A few dressed operators in place of all of T1 and T2: 8 electrons in 7 orbitals of the molecule C=CC=C=O with its C1–H6 and C1–H7 bonds stretched to 1.45 Å

The molecule C₄H₄O (SMILES C=CC=C=O, with its heavy atoms numbered from the left), with its C1–H6 and C1–H7 bonds stretched from 1.08 to 1.45 Å. Bond lengths in Å: C1–C2 1.33. We keep 8 electrons in 7 atom-centred combinations of RHF/6-31G orbitals, and freeze the other 28. They are 1 = p(O), 2 = sp(C1→H6), 3 = s(H6), 4 = sp(C1→H7), 5 = s(H7), 6 = p(C1), 7 = p(C2).

H = Σ h_pq E_pq + ½ Σ (pq|rs)(E_pq E_rs − δ_qr E_ps), where E_pq = a_p†a_q + b_p†b_q, and a and b annihilate up and down electrons. Our bounds are for this finite model, defined by these rounded integrals, with h_pq = h_qp, (pq|rs) = (qp|rs) = (rs|pq) and all others zero. Repulsion integrals under 2 were replaced by their mean field. All energies are in millihartree.
h11 = −1983, h22 = −2819, h33 = −2055, h44 = −2818, h55 = −2080, h66 = −2617, h77 = −2012, h16 = −24, h17 = 31, h23 = −209, h24 = −105, h25 = −29, h34 = −26, h35 = −23, h45 = −209, h67 = −124
(11|11) = 702, (11|22) = 110, (11|33) = 92, (11|44) = 114, (11|55) = 103, (11|66) = 117, (11|77) = 163, (22|22) = 749, (22|33) = 412, (22|44) = 587, (22|55) = 303, (22|66) = 577, (22|77) = 307, (33|33) = 736, (33|44) = 302, (33|55) = 202, (33|66) = 313, (33|77) = 206, (44|44) = 747, (44|55) = 412, (44|66) = 576, (44|77) = 307, (55|55) = 734, (55|66) = 314, (55|77) = 205, (66|66) = 593, (66|77) = 327, (77|77) = 611
(23|23) = 10, (24|24) = 54, (25|25) = 3, (26|26) = 62, (27|27) = 2, (34|34) = 3, (36|36) = 2, (45|45) = 10, (46|46) = 61, (47|47) = 2, (56|56) = 3, (67|67) = 6
(11|16) = 5, (11|17) = −3, (11|24) = −5, (22|16) = 5, (22|17) = 4, (22|23) = −10, (22|24) = 19, (22|25) = 17, (22|34) = 3, (22|45) = −22, (22|67) = −15, (33|16) = 3, (33|17) = 2, (33|24) = 11, (33|25) = 10, (33|34) = −17, (33|35) = −2, (33|45) = −6, (33|67) = −3, (44|16) = 4, (44|17) = 4, (44|23) = −22, (44|24) = 20, (44|25) = 2, (44|34) = 17, (44|45) = −9, (44|67) = −15, (55|17) = 2, (55|23) = −6, (55|24) = 13, (55|25) = −17, (55|34) = 10, (55|67) = −4, (66|16) = 4, (66|17) = 4, (66|23) = −15, (66|24) = 7, (66|25) = 9, (66|34) = 10, (66|45) = −15, (66|67) = −10, (77|16) = −2, (77|17) = 8, (77|23) = −5, (77|24) = −26, (77|25) = 6, (77|34) = 6, (77|45) = −6, (77|67) = −12
(23|24) = 2, (23|34) = −2, (23|45) = 2, (24|25) = −4, (24|34) = −4, (24|45) = 2, (24|67) = −4, (25|45) = −2, (26|27) = −5, (26|46) = 27, (26|47) = −5, (26|56) = 3, (27|46) = −5, (36|46) = 2, (46|47) = −5, (46|56) = 2

Can we bound the energy E of the lowest singlet to within 0.7 with a few well-chosen sums of cubic operators? The variational 2-RDM (two-electron reduced density matrix) lower bound, or bootstrap, is a semidefinite program. Its unknowns are the one- and two-body moments (expectation values), and it minimizes ⟨H⟩ under conditions that the true state meets. The moments that it finds, the minimizer, need not be those of any state. They can be taken real, and averaged over spin rotations and the changes of orbitals' signs that leave H unchanged. We start with the sum rules ⟨N⟩ = 8, ⟨E_pq N⟩ = 8⟨E_pq⟩ and ⟨S²⟩ = 0, and with ⟨O†O⟩ ≥ 0 for every O that removes two electrons (the P condition), adds two (Q) or moves one (G). The three-index conditions T1 and T2 are large, so we impose them only on a few chosen operators, such as eigenvectors of their matrices at the current minimizer. Each can give a separate inequality, or a row of a small matrix, which covers their combinations too. At each step we try further conditions, shortlist them by their results, and from that list keep the cheapest that meets the target, or else the cheapest that gains at least nine tenths as much as the best.

For orbital 1, say, α1 = a1†a1, β1 = b1†b1, α1′ = 1 − α1, S1 is its spin, and s1 projects on single occupation. A configuration lists the number of electrons in each orbital. The upper bound comes from a trial state, here the lowest singlet eigenvector, at −11996.47. Its main configurations, with their weights rounded down, are 2111111 28.2%, 2201111 9.1%, 2112011 8.9%, 2111120 7.3%, 2110211 6.2%, 2021111 6.0%. Numbers are computed in floating point unless they are called proved. Proved bounds are rounded outwards. Unproved energies and gains can be off by 1 in their last digit, as we round them so that they add up. Working uses the printed numbers, an expectation value given without working uses the unrounded moments, and a 0 may be a small number rounded.

Step 1. P, Q and G give −12003.91, which leaves a gap of 7.44. We show a few of the moments, rounded, in units of 10⁻⁴. We mostly pick ones that differ a lot from the trial state's, or that a test below depends on.
moment | meaning | trial state | minimizer
S2·S3 | spin correlation of sp(C1→H6) and s(H6) | −4753 | −4835
S2·S6 | spin correlation of sp(C1→H6) and p(C1) | 280 | 335
S2·S7 | spin correlation of sp(C1→H6) and p(C2) | −305 | −346
S4·S6 | spin correlation of sp(C1→H7) and p(C1) | 271 | 323
S5·S7 | spin correlation of s(H7) and p(C2) | 270 | 321
E42 | an electron from sp(C1→H6) to sp(C1→H7) | 994 | 988
E42² | a pair from sp(C1→H6) to sp(C1→H7) | 0 | −127
Against the trial state, the minimizer changes the terms of H that move no electrons by −10.1. Among the others, it saves most on moving an electron from sp(C1→H6) to sp(C1→H7) (−1.3), then a pair from sp(C1→H6) to sp(C1→H7) (−0.7), then two electrons from sp(C1→H6) and sp(C1→H7) to p(C1) and p(C2) (−0.6).

Erdahl's T1 condition is ⟨O†O + OO†⟩ ≥ 0 for any sum O of products of three annihilators. The three-body terms cancel. T2 is like T1, but for products of a creator followed by two annihilators.
We count one eigenvector for each spin multiplet, and mark the quartets with a star. T1's lowest eigenvalues are −90, −85, −77, −73, −72, −72, −65, −64. T2's lowest eigenvalues are −136, −129, −122, −115, −113, −111, −104, −101. The lowest eigenvector of T2 begins 0.27 a6†b7a4 − 0.27 a6†b7a2 − 0.23 b4†b7b6 + 0.21 a7†b7a5 − 0.21 a7†b7a3. These terms carry 29% of its weight, and on their own give ⟨O†O + OO†⟩ = 11, so the small terms are what makes it negative.

To find the numbered tests, we scan thousands of simple three-index inequalities at the minimizer, and pick a few that it breaks, favouring short ones with a large estimated gain.

(1) This tests the amplitude for moving an electron from s(H6) to sp(C1→H7) with the T2 operators u = b2†a2a3, v = b2†a2a4 and w = b7†a3a7, writing (u,v) for ⟨u†v + vu†⟩.
(u,u) = ⟨α2β2′α3 + α2′β2α3′⟩ = ⟨β2 − α2β2 + α2α3 − β2α3⟩ = 5357 − 2119 + 36 − 3259 = 15
(v,v) = ⟨α2β2′α4 + α2′β2α4′⟩ = ⟨β2 − α2β2 + α2α4 − β2α4⟩ = 5357 − 2119 + 2777 − 2698 = 3317
(w,w) = ⟨α3α7β7′ + α3′α7′β7⟩ = ⟨β7 + α3α7 − α3β7 − α7β7⟩ = 4851 + 2309 − 2094 − 1400 = 3666
(u,v) = ⟨a4†a3α2 − a4†a3β2⟩ = −269 − (−65) = −204
(u,w) = ⟨a2†b7†b2a7⟩ = 231
(v,w) = 0
For O = 16u + v − w, (O,O) = 256(15) + 3317 + 3666 + 32(−204) − 32(231) − 2(0) = −3097, which is impossible. The trial state gives 2562.

T2′ extends T2 by letting each of its two squares add its own single annihilators, on any of the same orbitals, to O. Three sets in braces give the orbitals for each of O's three factors. Eigenvectors halfway to the trial state are taken at the mean of its moments and the minimizer's.
A condition's cost is its number of Lagrange multipliers: one for an equation or inequality, and r(r + 1)/2 for each spin block with r rows, which makes 3724 for P, Q and G. Its gain is the rise in the bound when we add it and solve again.
To search for good orbitals for a type of condition, we estimate the gains of many choices, solve with up to three of the most promising, and list the best. Other candidates may just take the orbitals of a numbered test. In all we solve with 13 conditions, and list 11.
condition | cost | gain
lowest T1 eigenvector | 1 | 1.56
lowest T2 eigenvector | 1 | 1.69
6 lowest T1 eigenvectors as separate inequalities | 6 | 2.68
6 lowest T2 eigenvectors as separate inequalities | 6 | 2.63
(1) with any coefficients | 6 | 0.24
12 lowest T2 eigenvectors as separate inequalities | 12 | 2.98
6 lowest T1 eigenvectors as one matrix | 21 | 2.71
6 lowest T1 eigenvectors halfway to the trial state as one matrix | 21 | 3.72
6 lowest T2 eigenvectors as one matrix | 21 | 2.64
T2 on {6}†{3,5}{2,3,4} | 81 | 0.90
T2′ on the commutators [H, a_p] | 231 | 0.00
We keep the 6 lowest T1 eigenvectors halfway to the trial state as one matrix, and the gap falls to 3.72.

Step 2.
moment | meaning | trial state | minimizer
S2·S5 | spin correlation of sp(C1→H6) and s(H7) | −118 | −35
S3·S4 | spin correlation of s(H6) and sp(C1→H7) | −120 | −36
S4·S5 | spin correlation of sp(C1→H7) and s(H7) | −4754 | −4781
S4·S7 | spin correlation of sp(C1→H7) and p(C2) | −295 | −338
E42 | an electron from sp(C1→H6) to sp(C1→H7) | 994 | 1053

T1's lowest eigenvalues are −45, −36, −35, −31, −30, −29, −27, −25. T2's lowest eigenvalues are −75, −62, −61, −59, −58, −54, −53, −51. The lowest eigenvector of T2 begins 0.26 a3†b5a5 + 0.23 a5†b3a3 − 0.22 a5†a5b3 − 0.21 b3†b5b4 + 0.21 a3†b5a3. These terms carry 26% of its weight, and on their own give ⟨O†O + OO†⟩ = 634.

(2) This tests the amplitude for moving an electron from sp(C1→H6) to s(H7) with the T2 operators u = b4†a4a5, v = b4†a2a4 and w = b7†a5a7.
(u,u) = ⟨α4β4′α5 + α4′β4α5′⟩ = ⟨β4 − α4β4 + α4α5 − β4α5⟩ = 5267 − 2060 + 28 − 3215 = 20
(v,v) = ⟨α2α4β4′ + α2′α4′β4⟩ = ⟨β4 + α2α4 − α2β4 − α4β4⟩ = 5267 + 2727 − 2711 − 2060 = 3223
(w,w) = ⟨α5α7β7′ + α5′α7′β7⟩ = ⟨β7 + α5α7 − α5β7 − α7β7⟩ = 4836 + 2322 − 2113 − 1427 = 3618
(u,v) = ⟨−a5†a2α4 + a5†a2β4⟩ = −(−224) + (−7) = 217
(u,w) = ⟨a4†b7†b4a7⟩ = 225
(v,w) = 0
For O = 15u − v − w, (O,O) = 225(20) + 3223 + 3618 − 30(217) − 30(225) + 2(0) = −1919, which is impossible. The trial state gives 2406. Mixing in 1919/4325 ≈ 44% of the trial state would repair it, so alone it can close at most that much of the gap.

We solve with 11 conditions, and list 10.
condition | cost | gain
(2) alone | 1 | 0.07
6 lowest T1 eigenvectors as separate inequalities | 6 | 0.49
6 lowest T2 eigenvectors as separate inequalities | 6 | 0.54
12 lowest T2 eigenvectors as separate inequalities | 12 | 0.59
6 lowest T1 eigenvectors as one matrix | 21 | 0.55
6 lowest T2 eigenvectors as one matrix | 21 | 0.59
6 lowest T2 eigenvectors halfway to the trial state as one matrix | 21 | 0.73
T2 on {4,5}†{6,7}{6,7} | 39 | 0.02
12 lowest T1 eigenvectors as one matrix | 67 | 0.70
6 lowest T1 eigenvectors in one matrix with those kept | 78 | 0.71
We keep the 6 lowest T2 eigenvectors halfway to the trial state as one matrix, and the gap falls to 2.99.

Step 3.
moment | meaning | trial state | minimizer
s3 | s(H6) singly occupied | 6464 | 6476
S2·S6 | spin correlation of sp(C1→H6) and p(C1) | 280 | 336
S3·S6 | spin correlation of s(H6) and p(C1) | −306 | −367
E42 | an electron from sp(C1→H6) to sp(C1→H7) | 994 | 1018
E23E42 | electrons from s(H6) to sp(C1→H6) and from sp(C1→H6) to sp(C1→H7) | 937 | 964

T1's lowest eigenvalues are −27, −25, −24, −22, −16, −16, −15, −14*. T2's lowest eigenvalues are −37, −36, −34, −33, −32, −30, −30, −29. The lowest eigenvector of T2 begins 0.27 a6†b2a2 − 0.27 b6†b3b2 − 0.25 b7†b5b4 − 0.24 b7†b3b2 + 0.24 a6†b4a4. These terms carry 32% of its weight, and on their own give ⟨O†O + OO†⟩ = 285.

(3) This tests the amplitude for moving an electron from s(H6) to sp(C1→H7) with the T1 operators u = a2a3b3, v = a2a3b4 and w = b2a3a4.
(u,u) = ⟨α2α3β3 + α2′α3′β3′⟩ = ⟨1 − α2 − α3 − β3 + α2α3 + α2β3 + α3β3⟩ = 13
(v,v) = ⟨α2α3β4 + α2′α3′β4′⟩ = ⟨1 − α2 − α3 − β4 + α2α3 + α2β4 + α3β4⟩ = 21
(w,w) = ⟨β2α3α4 + β2′α3′α4′⟩ = ⟨1 − β2 − α3 − α4 + β2α3 + β2α4 + α3α4⟩ = 3130
(u,v) = ⟨−b4†b3 + b4†b3α2 + b4†b3α3⟩ = 6
(u,w) = ⟨−a4†b2†b3a2⟩ = −209
(v,w) = ⟨−a2†b4†b2a4⟩ = 52
For O = 14u − 5v + w, (O,O) = 196(13) + 25(21) + 3130 − 140(6) + 28(−209) − 10(52) = −1009, which is impossible. The trial state gives 971.

We solve with 13 conditions, and list 11.
condition | cost | gain
6 lowest T1 eigenvectors as separate inequalities | 6 | 0.37
6 lowest T2 eigenvectors as separate inequalities | 6 | 0.37
(3) with any coefficients | 6 | 0.04
12 lowest T1 eigenvectors as separate inequalities | 12 | 0.41
12 lowest T2 eigenvectors as separate inequalities | 12 | 0.49
6 lowest T1 eigenvectors as one matrix | 21 | 0.40
6 lowest T2 eigenvectors as one matrix | 21 | 0.46
T1 on {3}{2,3,4}{2,4,5} | 72 | 0.20
6 lowest T1 eigenvectors in one matrix with those kept | 78 | 0.49
6 lowest T2 eigenvectors in one matrix with those kept | 78 | 0.56
T2′ on the commutators [H, a_p] | 231 | 0.00
We keep the 6 lowest T2 eigenvectors in one matrix with those kept, and the gap falls to 2.43.

Step 4.
moment | meaning | trial state | minimizer
s7 | p(C2) singly occupied | 6803 | 6820
S3·S6 | spin correlation of s(H6) and p(C1) | −306 | −364
S3·S7 | spin correlation of s(H6) and p(C2) | 276 | 324
E62E64 | electrons from sp(C1→H6) to p(C1) and from sp(C1→H7) to p(C1) | −41 | −97
E72E63 | electrons from sp(C1→H6) to p(C2) and from s(H6) to p(C1) | 134 | 219
Against the trial state, the minimizer changes the terms of H that move no electrons by −3.25. Among the others, it saves most on moving two electrons from sp(C1→H6) and sp(C1→H7) to p(C1) (−0.30), then a pair from sp(C1→H6) to sp(C1→H7) (−0.28), then a pair from sp(C1→H7) to p(C1) (−0.20).

T1's lowest eigenvalues are −23, −20, −18, −15, −15, −13, −11, −9.9. T2's lowest eigenvalues are −31, −29, −27, −24, −24, −21, −21, −21. The lowest eigenvector of T2 begins 0.28 a2†a4b3 + 0.27 a2†b6a6 + 0.24 a3†a4b2 − 0.21 b2†b7b6 − 0.19 a6†b7a4. These terms carry 29% of its weight, and on their own give ⟨O†O + OO†⟩ = 203.

(4) This tests the amplitude for moving an electron from p(O) to p(C2) with the T1 operators u = a6a7b7, v = a2a3b7 and w = a1a6b7.
(u,u) = ⟨α6α7β7 + α6′α7′β7′⟩ = ⟨1 − α6 − α7 − β7 + α6α7 + α6β7 + α7β7⟩ = 20
(v,v) = ⟨α2α3β7 + α2′α3′β7′⟩ = ⟨1 − α2 − α3 − β7 + α2α3 + α2β7 + α3β7⟩ = 47
(w,w) = ⟨α1α6β7 + α1′α6′β7′⟩ = ⟨α1′ − α1′α6 − α1′β7 + α6β7⟩ = 3388
(u,v) = ⟨a6†a7†a3a2⟩ = −11
(u,w) = ⟨a7†a1 − a7†a1α6 − a7†a1β7⟩ = 263
(v,w) = ⟨a2†a3†a6a1⟩ = 1
For O = 13u + 3v − w, (O,O) = 169(20) + 9(47) + 3388 + 78(−11) − 26(263) − 6(1) = −511, which is impossible. The trial state gives 803. So alone it can close at most 511/1314 ≈ 39% of the gap.

We solve with 12 conditions, and list 10.
condition | cost | gain
lowest T1 eigenvector | 1 | 0.07
(4) alone | 1 | 0.02
6 lowest T1 eigenvectors as separate inequalities | 6 | 0.22
6 lowest T2 eigenvectors as separate inequalities | 6 | 0.22
6 lowest T2 eigenvectors halfway to the trial state as one matrix | 16 | 0.31
6 lowest T1 eigenvectors as one matrix | 21 | 0.28
6 lowest T2 eigenvectors as one matrix | 21 | 0.26
6 lowest T1 eigenvectors in one matrix with those kept | 78 | 0.36
T1 on {4}{2,3,5}{2,3,4,5} | 84 | 0.09
6 lowest T2 eigenvectors in one matrix with those kept | 171 | 0.33
We keep the 6 lowest T1 eigenvectors in one matrix with those kept, and the gap falls to 2.07.

Step 5.
moment | meaning | trial state | minimizer
S2·S5 | spin correlation of sp(C1→H6) and s(H7) | −118 | −93
S3·S4 | spin correlation of s(H6) and sp(C1→H7) | −120 | −98
S3·S5 | spin correlation of s(H6) and s(H7) | 54 | 35
E42 | an electron from sp(C1→H6) to sp(C1→H7) | 994 | 997
E42² | a pair from sp(C1→H6) to sp(C1→H7) | 0 | −28

T1's lowest eigenvalues are −13, −10, −9.7, −8.4, −8.2, −7.2, −6.2, −5.7. T2's lowest eigenvalues are −19, −18, −17, −16, −15, −15, −14, −13. The lowest eigenvector of T2 begins 0.28 a3†b2a2 + 0.26 a4†b5a2 + 0.23 a6†b7a2 + 0.22 a5†b4a2 + 0.19 a7†b6a2. These terms carry 28% of its weight, and on their own give ⟨O†O + OO†⟩ = 302.

condition | cost | gain
6 lowest T1 eigenvectors as separate inequalities | 6 | 0.17
6 lowest T2 eigenvectors as separate inequalities | 6 | 0.21
6 lowest T1 eigenvectors as one matrix | 21 | 0.20
6 lowest T2 eigenvectors as one matrix | 21 | 0.28
12 lowest T1 eigenvectors as one matrix | 58 | 0.27
12 lowest T2 eigenvectors as one matrix | 67 | 0.34
6 lowest T1 eigenvectors in one matrix with those kept | 171 | 0.31
6 lowest T2 eigenvectors in one matrix with those kept | 171 | 0.35
We keep the 12 lowest T2 eigenvectors as one matrix, and the gap falls to 1.73.

Step 6.
moment | meaning | trial state | minimizer
S2·S5 | spin correlation of sp(C1→H6) and s(H7) | −118 | −171
S3·S4 | spin correlation of s(H6) and sp(C1→H7) | −120 | −173
S3·S5 | spin correlation of s(H6) and s(H7) | 54 | 109
E42² | a pair from sp(C1→H6) to sp(C1→H7) | 0 | −21
E64² | a pair from sp(C1→H7) to p(C1) | −69 | −99

T1's lowest eigenvalues are −9.8, −9.2, −8.2, −7.5, −6.2, −5.8, −5.7, −4.8. T2's lowest eigenvalues are −17, −13, −13, −13, −13, −13, −12, −11. The lowest eigenvector of T2 begins 0.30 b4†b7b6 − 0.23 a3†b7a7 − 0.21 b3†b7b6 + 0.20 a4†b7a6 − 0.19 a4†b6a6. These terms carry 26% of its weight, and on their own give ⟨O†O + OO†⟩ = 248.

We solve with 10 conditions, and list 9.
condition | cost | gain
6 lowest T1 eigenvectors as separate inequalities | 6 | 0.13
6 lowest T2 eigenvectors as separate inequalities | 6 | 0.13
6 lowest T1 eigenvectors as one matrix | 21 | 0.15
6 lowest T2 eigenvectors as one matrix | 21 | 0.14
6 lowest T2 eigenvectors halfway to the trial state as one matrix | 21 | 0.20
T1 on {4}{4,5}{2,3,5} | 39 | 0.03
12 lowest T1 eigenvectors as one matrix | 58 | 0.19
6 lowest T1 eigenvectors in one matrix with those kept | 171 | 0.24
6 lowest T2 eigenvectors in one matrix with those kept | 436 | 0.35
We keep the 6 lowest T2 eigenvectors in one matrix with those kept, and the gap falls to 1.38.

We stop here, at our limit of six steps.

These six additions cost 701, and fall short of the target. Leaving out each addition in turn would lose 0.00, 0.00, 0.00, 0.37, 0.00 and 0.35. For comparison, P, Q and G would leave 1.20 with all of T1 at a cost of 6958, or 0.18 with all of T2′ at a cost of 74781.

For the conditions that we kept, the Lagrange multipliers write H as a constant plus terms with nonnegative expectation values (a sum-of-squares certificate, too long to print). Rounding them and the trial state, checking in exact arithmetic and rounding the result outwards proves −11997.86 ≤ E ≤ −11996.47.
Evaluating the certificate in the trial state shows where the remaining gap is, rounded so as to add up: 0.06 in P, 0.12 in Q, 0.45 in G, 0.22 in step 4's addition and 0.53 in step 6's addition. The other conditions have under 0.01 each.